Limits on short-range order in an alloy on the lattice of A15 chains

The infinite lattice of A15 chains has sites (0,2,−1), (2,−1,0), (2,1,0), (0,2,1), (−1,0,2), (1,0,2), repeated with periods (4,0,0), (0,4,0) and (0,0,4), with metric R² = x² + y² + z². A fraction θ of the sites hold solute atoms (n = 1), and the rest host atoms (n = 0). Each symmetry class of pairs has a mean P = ⟨nᵢnⱼ⟩ and a Warren–Cowley parameter α = (P − θ²)/(θ − θ²).

class | R² | example | pairs per site
1 | 4 | (2,−1,0) to (2,1,0) | 1
2 | 6 | (2,1,0) to (0,2,1) | 4
3 | 14 | (−2,1,0) to (1,0,2) | 8

Bound α₃ from both sides, over all arrangements with (θ, α₁, α₂) = (2/5, −0.6, −0.05), (1/4, −0.3, 0.3) or (1/4, 0.15, −0.1).

An inequality that holds in every state of a small cluster can be averaged over all the cluster's symmetry images. That makes it a linear constraint on the moments (θ, P₁, P₂, P₃) in any configuration, periodic or not. Below, a, b, c, … are the values on a cluster's sites, in order, and brackets give the classes of their pairs. Coexisting domains of periodic structures attain any weighted mean of their moments.

For (2/5, −0.6, −0.05), P = (4 + 6α)/25.
Trivially P₁ ≥ 0, so α₁ ≥ −2/3. Let I be solute atoms only at (3,0,−2), (2,1,0), (−2,3,0), (0,2,1), (1,0,2), (0,−2,3), with periods (4,4,4), (4,−4,4), (−4,4,4) (24-site cell, space group I4₁32), with moments (1/4, 0, 1/8, 0). Let II be solute atoms only where x − y + z ≡ 3 mod 4 (6-site cell, space group R32), with moments (1/2, 0, 1/4, 1/4). The mixture (2/5) I + (3/5) II attains it.
On the pair a (2,−1,0), b (2,1,0) [in class 1], L₁ = ⟨b(1−a)⟩ = θ − P₁ ≥ 0.
P₁ = θ − L₁ ≤ 2/5, so α₁ ≤ 1. Let III be the pure host, with moments (0, 0, 0, 0). Let IV be the pure solute, with moments (1, 1, 1, 1). The mixture (3/5) III + (2/5) IV attains it.

Now fix α₁ = −0.6, so that P₁ = 2/125.
On the tetrahedron a (2,−1,0), b (2,1,0), c (1,0,2), d (3,0,2) [ab, cd in class 1; ac, ad, bc, bd in 2], the integer N = a+b+c+d has ⟨N⟩ = 4θ and ⟨N²⟩ = 4θ + 4P₁ + 8P₂, so (N−1)(N−2) ≥ 0 gives L₂ = 1 − 4θ + 2P₁ + 4P₂ ≥ 0.
P₂ = (4θ + L₂ − 1 − 2P₁)/4 ≥ 71/500, so α₂ ≥ −3/40. Let V be solute atoms only at (−1,0,−2), (2,−1,0), (0,2,1), (5,0,2), (0,−2,3), (2,1,4), with periods (4,4,4), (4,−4,4), (−4,4,4) (24-site cell, space group I-43d), with moments (1/4, 0, 0, 1/8). Let VI be solute atoms only where 2x + y + z ≡ 1, 3 mod 8 (12-site cell, space group P4₂/mnm), with moments (1/3, 1/6, 0, 1/6). The mixture (42/125) V + (12/125) VI + (71/125) II attains it.
On (2,−1,0), (2,1,0), (1,0,2) [ab in 1; ac, bc in 2], (a+b−c)(a+b−c−1) ≥ 0 gives L₃ = θ + P₁ − 2P₂ ≥ 0.
P₂ = (θ + P₁ − L₃)/2 ≤ 26/125, so α₂ ≤ 1/5. The mixture (27/125) III + (96/125) II + (2/125) IV attains it.

Now fix α₂ = −0.05, so that P₁ = 2/125 and P₂ = 37/250.
On a (0,2,−1), b (2,−1,0), c (2,1,0), d (0,2,1), e (−1,0,2), f (1,0,2) [ad, bc, ef in 1; ac, bf, cd, cf, de, df in 2; ab, ae, af, bd, be, ce in 3], N = a+b+c+d+e+f has ⟨N⟩ = 6θ and ⟨N²⟩ = 6θ + 6P₁ + 12P₂ + 12P₃, so (N−2)(N−3) ≥ 0 gives L₄ = 1 − 4θ + P₁ + 2P₂ + 2P₃ ≥ 0.
P₃ = (4θ + L₄ − 1 − P₁ − 2P₂)/2 ≥ 18/125, so α₃ ≥ −1/15. Let VII be solute atoms only where x + z ≡ 3 mod 4 (6-site cell, space group Ama2), with moments (1/3, 0, 1/12, 1/12). Let VIII be solute atoms only where z ≡ 1 mod 2 (6-site cell, space group P4₂/mmc), with moments (1/3, 1/3, 0, 0). Let IX be solute atoms only at (0,2,−9), (0,2,−5), (2,−9,0), (2,1,0), (2,5,0), (2,7,0), (2,11,0), (0,−2,1), (0,2,1), (0,6,1), (1,0,2), (0,−6,3), (2,1,4), (1,0,6), (3,0,10), with periods (4,0,0), (0,4,4), (0,12,−12) (36-site cell, space group P2), with moments (5/12, 1/18, 7/36, 1/9). The mixture (67/125) VII + (1/25) VIII + (6/125) IX + (47/125) II attains it.
On (2,−1,0), (2,1,0), (−1,0,2) [ab in 1; ac, bc in 3], (a+b−c)(a+b−c−1) ≥ 0 gives L₅ = θ + P₁ − 2P₃ ≥ 0.
P₃ = (θ + P₁ − L₅)/2 ≤ 26/125, so α₃ ≤ 1/5. Let X be solute atoms only where 2x + y + z ≡ 0, 5, 7 mod 8 (12-site cell, space group P-4n2), with moments (1/2, 1/6, 1/6, 1/3). The mixture (52/125) V + (66/125) II + (6/125) X + (1/125) IV attains it. These bounds on α₃ span 16% of a lone pair's range, −2/3 to 1.

For (1/4, −0.3, 0.3), P = (1 + 3α)/16, so P₁ = 1/160 and P₂ = 19/160.
Trivially P₃ ≥ 0, so α₃ ≥ −1/3. Let XI be solute atoms only where y − z ≡ 1 mod 6 (18-site cell, space group Cccm), with moments (2/9, 0, 1/18, 0). The mixture (9/160) XI + (37/40) I + (3/160) VIII attains it.
P₃ = (θ + P₁ − L₅)/2 ≤ 41/320, so α₃ ≤ 7/20. The mixture (15/32) III + (3/40) V + (9/20) II + (1/160) IV attains it. These bounds on α₃ span 51% of a lone pair's range, −1/3 to 1.

For (1/4, 0.15, −0.1), P = (1 + 3α)/16, so P₁ = 29/320 and P₂ = 7/160.
Trivially P₃ ≥ 0, so α₃ ≥ −1/3. Let XII be solute atoms only where x ≡ 1 mod 4 (6-site cell, space group P-4m2), with moments (1/6, 0, 0, 0). The mixture (9/80) XII + (153/320) XI + (11/80) I + (87/320) VIII attains it.
On (−2,−1,0), (0,2,1), (1,0,2) [bc in 2; ab, ac in 3], (b+c−a)(b+c−a−1) ≥ 0 gives L₆ = θ + P₂ − 2P₃ ≥ 0.
P₃ = (θ + P₂ − L₆)/2 ≤ 47/320, so α₃ ≤ 9/20. The mixture (9/40) III + (9/20) V + (9/32) VI + (7/160) IV attains it. These bounds on α₃ span 59% of a lone pair's range, −1/3 to 1.

The searches whose results were kept took 0.02 s, with candidate clusters and inequalities already listed.